Four strictly correlated electrons in a dot of 12 squares

In the continuous plane, the density ρ is constant on unit squares, listed with their lowest corners: A (0,0) 0.15, B (1,0) 0.15, C (2,0) 0.2, D (3,0) 0.3, E (0,1) 0.35, F (1,1) 0.5, G (2,1) 0.6, H (0,2) 0.55, J (1,2) 0.5, K (2,2) 0.35, L (3,2) 0.2, M (1,3) 0.15. Pairs at distance d repel with w = 1/d. V is the least mean repulsion of any plan, a joint distribution of the 4 positions with density ρ.

Bounds on V are rounded outwards (lower ones down, upper ones up). Gaps come from the printed numbers.

With ∫rρ = (7.1, 7.1) and ∫r²ρ ≈ 32.467, the mean d² of a pair is at most (2/3)(32.467 − 100.82/4) ≈ 4.841, which would need a fixed centre of mass. As w is falling and convex in d², V ≥ 2.726.

A plan on cell centres becomes a continuous one, with the same distances, when all particles slide together across their cells. This one gives V ≤ 3.409:
probability | cells | d² | repulsion, rounded
0.1 | AFGM | 2, 5, 10, 1, 4, 5 | 0.7071 + 0.4472 + 0.3162 + 1.0000 + 0.5000 + 0.4472 = 3.4177
0.05 | AGHJ | 5, 4, 5, 5, 2, 1 | 0.4472 + 0.5000 + 0.4472 + 0.4472 + 0.7071 + 1.0000 = 3.5487
0.05 | BEGJ | 2, 2, 4, 4, 2, 2 | 0.7071 + 0.7071 + 0.5000 + 0.5000 + 0.7071 + 0.7071 = 3.8284
0.1 | BGHJ | 2, 5, 4, 5, 2, 1 | 0.7071 + 0.4472 + 0.5000 + 0.4472 + 0.7071 + 1.0000 = 3.8086
0.05 | CEJL | 5, 5, 5, 2, 10, 4 | 0.4472 + 0.4472 + 0.4472 + 0.7071 + 0.3162 + 0.5000 = 2.8649
0.15 | CFHK | 2, 8, 4, 2, 2, 4 | 0.7071 + 0.3536 + 0.5000 + 0.7071 + 0.7071 + 0.5000 = 3.4749
0.1 | DEGJ | 10, 2, 8, 4, 2, 2 | 0.3162 + 0.7071 + 0.3536 + 0.5000 + 0.7071 + 0.7071 = 3.2911
0.2 | DFHK | 5, 13, 5, 2, 2, 4 | 0.4472 + 0.2774 + 0.4472 + 0.7071 + 0.7071 + 0.5000 = 3.0860
0.15 | EGJL | 4, 2, 10, 2, 2, 4 | 0.5000 + 0.7071 + 0.3162 + 0.7071 + 0.7071 + 0.5000 = 3.4375
0.05 | FGHM | 1, 2, 4, 5, 5, 2 | 1.0000 + 0.7071 + 0.5000 + 0.4472 + 0.4472 + 0.7071 = 3.8086

For a lower bound, take any plan and round each coordinate up or down at random, independently and without bias, to a mesh of spacing h. That adds a variance of h²/6 on average, so if w″ ≤ κ the repulsion rises by at most κh²/6 for each pair and axis, or 2κh² in all. Lowering 1/d to (3c² − d²)/(2c³) for d < c makes κ = 2/c³. Whatever the plan, each cell's weight goes equally to its corners, giving node occupations m. So for any potential u on the nodes, the rounded plan costs at least the mesh bound, Σmu + min(repulsion − Σu), minimized over all their configurations. For h = 1 and c = 2.2, with an optimal u rounded:
y = 0, x = 0, 1, 2, 3, 4: m = 0.0375, 0.075, 0.0875, 0.125, 0.075; u = 0.091, 0.288, 0.35, 0.214, 0
y = 1, x = 0, 1, 2, 3, 4: m = 0.125, 0.2875, 0.3625, 0.275, 0.075; u = 0.332, 0.654, 0.73, 0.525, 0.153
y = 2, x = 0, 1, 2, 3, 4: m = 0.225, 0.475, 0.4875, 0.2875, 0.05; u = 0.426, 0.761, 0.841, 0.616, 0.214
y = 3, x = 0, 1, 2, 3, 4: m = 0.1375, 0.3, 0.25, 0.1375, 0.05; u = 0.277, 0.566, 0.613, 0.387, 0.098
y = 4, x = 1, 2: m = 0.0375, 0.0375; u = 0.18, 0.218
Rounded down, Σmu is 2.2216 and the minimum is 0.4917, with particles at (1, 1), (2, 1), (4, 2) and (1, 3).

Finer meshes, with upper bounds from sliding plans across cells of side h (the best of which stands for V in gap/V), give
h | nodes | c | mesh bound | 2κh², rounded up | V ≥ | V ≤ | gap/V | time
1 | 22 | 2.2 | 2.713 | 0.376 | 2.337 | 3.409 | 34% | 0.04 s
1/2 | 67 | 1.7 | 3.009 | 0.204 | 2.805 | 3.210 | 13% | 0.9 s
1/3 | 136 | 1.6 | 3.066 | 0.109 | 2.957 | 3.175 | 6.9% | 11 s

Averages over the finest plan (uncertified):
one electron in | the others' centre | nearest neighbour
A, around (0.5, 0.5) | (1.9, 2.1) | 1.8
B, around (1.5, 0.5) | (1.8, 2.2) | 1.7
C, around (2.5, 0.5) | (1.6, 2.3) | 1.6
D, around (3.5, 0.5) | (1.4, 2.0) | 1.9
E, around (0.5, 1.5) | (2.3, 1.9) | 1.5
F, around (1.5, 1.5) | (1.9, 1.9) | 1.4
G, around (2.5, 1.5) | (1.5, 1.8) | 1.5
H, around (0.5, 2.5) | (2.2, 1.5) | 1.5
J, around (1.5, 2.5) | (1.8, 1.6) | 1.5
K, around (2.5, 2.5) | (1.6, 1.5) | 1.5
L, around (3.5, 2.5) | (1.3, 1.7) | 1.9
M, around (1.5, 3.5) | (1.8, 1.3) | 1.7